Critical couplings of the tail 1/r⁴ + 1/r¹² outside a hard core, from Birman–Schwinger traces

In the continuum in three dimensions, H = −∇² − g v(r) (ħ = 1, mass ½), with v(r) = 1/r⁴ + 1/r¹² outside a hard core at r = 1, where the wavefunction vanishes. Bound states with ℓ = 3 appear at couplings g₁ < g₂ < …. Bound the first two from the sums Tₙ = Σⱼ gⱼ⁻ⁿ, then repeat for ℓ = 4 and for ℓ = 5.

Bounds are rounded outwards (lower ones down, upper ones up). Percentages come from the printed numbers.

At zero energy the decaying radial function is f/r⁴, with f″ − 6f′/r = −g v f and f(∞) = 1. It fits the core when the Jost function D(g) = f(1) vanishes. In f = Σ(−g)ⁿfₙ, with f₀ = 1, the step from v fₙ to fₙ₊₁ turns r^(−p) into r^(2−p)/((p − 2)(p + 5)). With D = Σ(−g)ⁿdₙ:

v f₀ = 1/r⁴ + 1/r¹²
f₁ = 1/(18r²) + 1/(170r¹⁰)
d₁ = 1/18 + 1/170 = 47/765 ≈ 0.06143791
v f₁ = 1/(18r⁶) + 47/(765r¹⁴) + 1/(170r²²)
f₂ = 1/(792r⁴) + 47/(174420r¹²) + 1/(91800r²⁰)
d₂ = 1/792 + 47/174420 + 1/91800 = 2467/1598850 ≈ 0.001542984
d₃ ≈ 0.00002184796, d₄ ≈ 2.010048×10⁻⁷, d₅ ≈ 1.305004×10⁻⁹, d₆ ≈ 6.315963×10⁻¹²

Decimals are shown rounded, and later steps use unrounded values. D is the determinant Π(1 − g/gⱼ) of a positive kernel, so T₁ = d₁, T₂ = d₁T₁ − 2d₂, and so on by Newton's identities:

T₂ = 2209/585225 − 2467/799425 = 16846/24462405 ≈ 0.0006886486
T₃ = 791762/18713739825 − 115949/1223120250 + 97673669/1490203055250 ≈ 0.00001305528
T₄ ≈ 8.020892×10⁻⁷ − 1.062574×10⁻⁶ + 1.342293×10⁻⁶ − 8.040190×10⁻⁷ ≈ 2.777892×10⁻⁷
T₅ ≈ 6.143964×10⁻⁹, T₆ ≈ 1.379386×10⁻¹⁰

Positivity means Tₙ^(−1/n) < g₁ < Tₙ₋₁/Tₙ. By Bonferroni's inequalities, the first zero of D cut off at order n is a lower bound for odd n and an upper one for even n. A validated node count gives 44.0558 < g₁ < 44.0559, and brackets give each printed bound's relative error, from the middle of that interval.

n | Tₙ^(−1/n) | Tₙ₋₁/Tₙ | zero at order n
1 | 16.2 (63%) | none | 16.2 (63%)
2 | 38.1 (14%) | 89.3 (103%) | none
3 | 42.4 (3.8%) | 52.8 (20%) | 28.3 (36%)
4 | 43.55 (1.1%) | 47.0 (6.7%) | none
5 | 43.88 (0.40%) | 45.3 (2.8%) | 39.2 (11%)
6 | 43.993 (0.14%) | 44.55 (1.1%) | none

Four traces also define a 2×2 Ritz problem, (T₁ − gT₂)(T₃ − gT₄) = (T₂ − gT₃)², or g² − 387.1899g + 15717.77 = 0. Its roots G₁ ≈ 46.078 and G₂ ≈ 341.11 give g₁ ≤ 46.1, 1.4 times closer than T₃/T₄, and g₂ ≤ 342. Taking G₂⁻⁴ ≈ 7.39×10⁻¹¹ out of T₄ raises that trace's bound from 43.5583 to g₁ ≥ 43.5612, which removes 0.58% of its error. Taking G₁⁻³ ≈ 0.000010222 out of T₃ gives g₂ ≥ 70.6, which is 28% below the node count's g₂ ≈ 98.026.

For ℓ = 4, the divisor is (p − 2)(p + 7):
v f₀ = 1/r⁴ + 1/r¹²
f₁ = 1/(22r²) + 1/(190r¹⁰)
d₁ = 1/22 + 1/190 = 53/1045 ≈ 0.05071770
v f₁ = 1/(22r⁶) + 53/(1045r¹⁴) + 1/(190r²²)
f₂ = 1/(1144r⁴) + 53/(263340r¹²) + 1/(110200r²⁰)
d₂ = 1/1144 + 53/263340 + 1/110200 = 269161/248197950 ≈ 0.001084461
d₃ ≈ 0.00001336838, d₄ ≈ 1.088972×10⁻⁷
T₂ = 2809/1092025 − 269161/124098975 ≈ 0.0004033634
T₃ ≈ 0.0000204576657 − 0.0000550013719 + 0.0000401051546 ≈ 5.561448×10⁻⁶
T₄ ≈ 2.8206389×10⁻⁷ − 4.3743189×10⁻⁷ + 6.7801378×10⁻⁷ − 4.3558884×10⁻⁷ ≈ 8.705694×10⁻⁸
Then g² − 518.8982g + 28515.39 = 0, so 58.22 ≤ g₁ ≤ 62.5 and, from T₃, 88 ≤ g₂ ≤ 457.

For ℓ = 5, the divisor is (p − 2)(p + 9):
v f₀ = 1/r⁴ + 1/r¹²
f₁ = 1/(26r²) + 1/(210r¹⁰)
d₁ = 1/26 + 1/210 = 59/1365 ≈ 0.04322344
v f₁ = 1/(26r⁶) + 59/(1365r¹⁴) + 1/(210r²²)
f₂ = 1/(1560r⁴) + 59/(376740r¹²) + 1/(130200r²⁰)
d₂ = 1/1560 + 59/376740 + 1/130200 = 3359/4171050 ≈ 0.0008053128
d₃ ≈ 8.796050×10⁻⁶, d₄ ≈ 6.432326×10⁻⁸
T₂ = 3481/1863225 − 3359/2085525 = 7606/29521765 ≈ 0.0002576404
T₃ = 448754/40297209225 − 198181/5693483250 + 2274251873/86184591743250 ≈ 2.715863×10⁻⁶
T₄ ≈ 1.17388945×10⁻⁷ − 2.07481133×10⁻⁷ + 3.80195557×10⁻⁷ − 2.57293028×10⁻⁷ ≈ 3.281034×10⁻⁸
Then g² − 666.8713g + 47347.59 = 0, so 74.3 ≤ g₁ ≤ 80.8 and, from T₃, 106 ≤ g₂ ≤ 587.

In these two cases node counts give g₁ ≈ 59.108 and 75.719, and g₂ ≈ 122.88 and 149.77, so g₂/g₁ goes from 2.23 to 2.08 and 1.98. Bargmann's 1/T₁ now falls short of g₁ by 67% and 69%, and T₂^(−1/2) by 16% and 18%. These intervals don't order the second ℓ = 3 level and the first ℓ = 5 level, which the node count puts at g ≈ 98.026 and 75.719.